Six spin-½ electrons on Haldane's sphere at 2l = 6 with softened Coulomb repulsion in graphene's n = 1 level, total spin 0

N = 6 spin-½ electrons share the 7 orbitals of one Landau level on a sphere, a finite shell with l = 3. That is one flux quantum above the value 2l = N − 1 of the ferromagnetic ν = 1 state. With n_m the number of pairs of angular momentum 2l − m (spin triplets for odd m, singlets otherwise), and Haldane's pseudopotentials V_m as coefficients,
H = 0.5663 n₀ + 0.4897 n₁ + 0.4353 n₂ + 0.3959 n₃ + 0.3704 n₄ + 0.3552 n₅ + 0.3482 n₆.
These are the rounded values for 1/√(r² + 1) (in units of e²/εℓ) in graphene's n = 1 level (equal parts of n = 0 and n = 1), with r the chord in magnetic lengths ℓ and radius √(5/2). There is no neutralizing background. Bound the lowest energy E with total spin S = 0.

Bounds are rounded outwards (lower ones down, upper ones up), and the certificate's constant down. Gaps come from the printed numbers.

The 7 numbers n_m ≥ 0 sum to 15, of which S(S + 1)/2 + 3N(N − 2)/8 = 9 are triplets. Spread evenly over the pair states they give 6.8415, the mean energy of all 490 states with S = S_z = 0. The best S = 0 vector in 119 occupation states (30 ms) gives E ≤ 6.5251. Gaps to the upper bound are given as shares of the 0.3164 gained below that mean.

Minimizing ⟨H⟩ over mean n_m, under conditions that every state obeys, bounds E from below. The rank-k density multipole has the square G_k = 6 + 2 Σ R_k(m) n_m ≥ 0, where the 6j symbol in R_k(m) = 7(−1)^m{3 3 6−m; 3 3 k} makes it a polynomial in x = (6 − m)(7 − m)/24 − 1: R₁ = x, R₂ = (24 x² + x − 8)/15. The spin density gives G′_k = 18 + 2 (Σ_triplet − 3 Σ_singlet) R_k n_m ≥ 0.
With G₁ alone, the minimum 6.4875 has n₁ = 10/3, n₂ = 6 and n₃ = 17/3, where R₁ ≈ 0.250, −0.167, −0.500 and G₁ = 0.
With G₁ and G₂ alone, the minimum 6.5177 has n₁ = 6.25, n₂ = 2.25, n₃ = 2.75 and n₄ = 3.75, where R₂ ≈ −0.417, −0.500, −0.167, 0.317 and G₁ = G₂ = 0.
Each row gives the bound, and the multipole that its minimum violates most (relative to its constant term), both from unrounded n_m.
conditions | E ≥ | gap | worst multipole | time
G_k, k ≤ 1 | 6.4875 | 12% | G₂ = −4.7 | <1 ms
G_k, k ≤ 2 | 6.5177 | 2.3% | all ≥ 0 | <1 ms
all G_k, G′_k | 6.5177 | 2.3% | all ≥ 0 | 2 ms
Onsager's choice, subtracting the potential's own multipole expansion, gives 6.5155 (gap 3.0%).

A rounded certificate for the full linear program subtracts
0.0647 G₁ + 0.0065 G₂ − 0.0006 (triplets − 9)
from H, leaving the constant −0.432600 and pair energies ≥ 0.463333. So E ≥ 15·0.463333 − 0.432600 ≥ 6.5173. The best trial state's excess of 0.0078 over that sits, by unrounded values, in G₂ (76%), n₅ (10%) and n₆ (9%), with the other 5% in smaller terms. The unrounded certificate, which isn't printed, proves the stronger 6.5177.

For cubic O, O†O + OO† has no three-body part, so it constrains the n_m too. Its positivity for O = a†a†a† (T1: 13 blocks up to 2×2, 20 ms) gives 6.5206 (gap 1.4%). Adding O = a†a†a (T2: 19 blocks up to 7×7, 70 ms) gives 6.5233 (gap 0.57%). In all, 6.5233 ≤ E ≤ 6.5251, with the lower bound from the run with T2, whose own certificate isn't printed.

The mean n_m at each optimum, and the structure factor from all the unrounded n_m (uncertified):
m | x | spread evenly | linear program | + T1, T2 | best trial
0 | 0.75 | 2.79 | 0 | 0.20 | 0.05
1 | 0.25 | 4.71 | 6.25 | 5.77 | 6.21
2 | −0.17 | 1.93 | 2.25 | 2.79 | 2.81
3 | −0.50 | 3.00 | 2.75 | 2.88 | 2.24
4 | −0.75 | 1.07 | 3.75 | 2.53 | 2.57
5 | −0.92 | 1.29 | 0 | 0.35 | 0.55
6 | −1.00 | 0.21 | 0 | 0.47 | 0.56
G_k/6 for k = 1, …, 6, linear program: 0, 0, 0.75, 0.05, 1.11, 1.39.
+ T1, T2: 0.00, 0.11, 0.61, 0.56, 0.85, 1.29.
Best trial: 0.00, 0.15, 0.36, 0.59, 0.94, 1.31.

The same conditions, spin by spin:
S | E ≥ | E ≤
0 | 6.5233 | 6.5251
1 | 6.5222 | 6.5350
2 | 6.5209 | 6.5406
3 | 6.5233 | 6.5883
No spin is excluded for the ground state. A Zeeman term −B S_z forces S = 3 when B > 0.0674.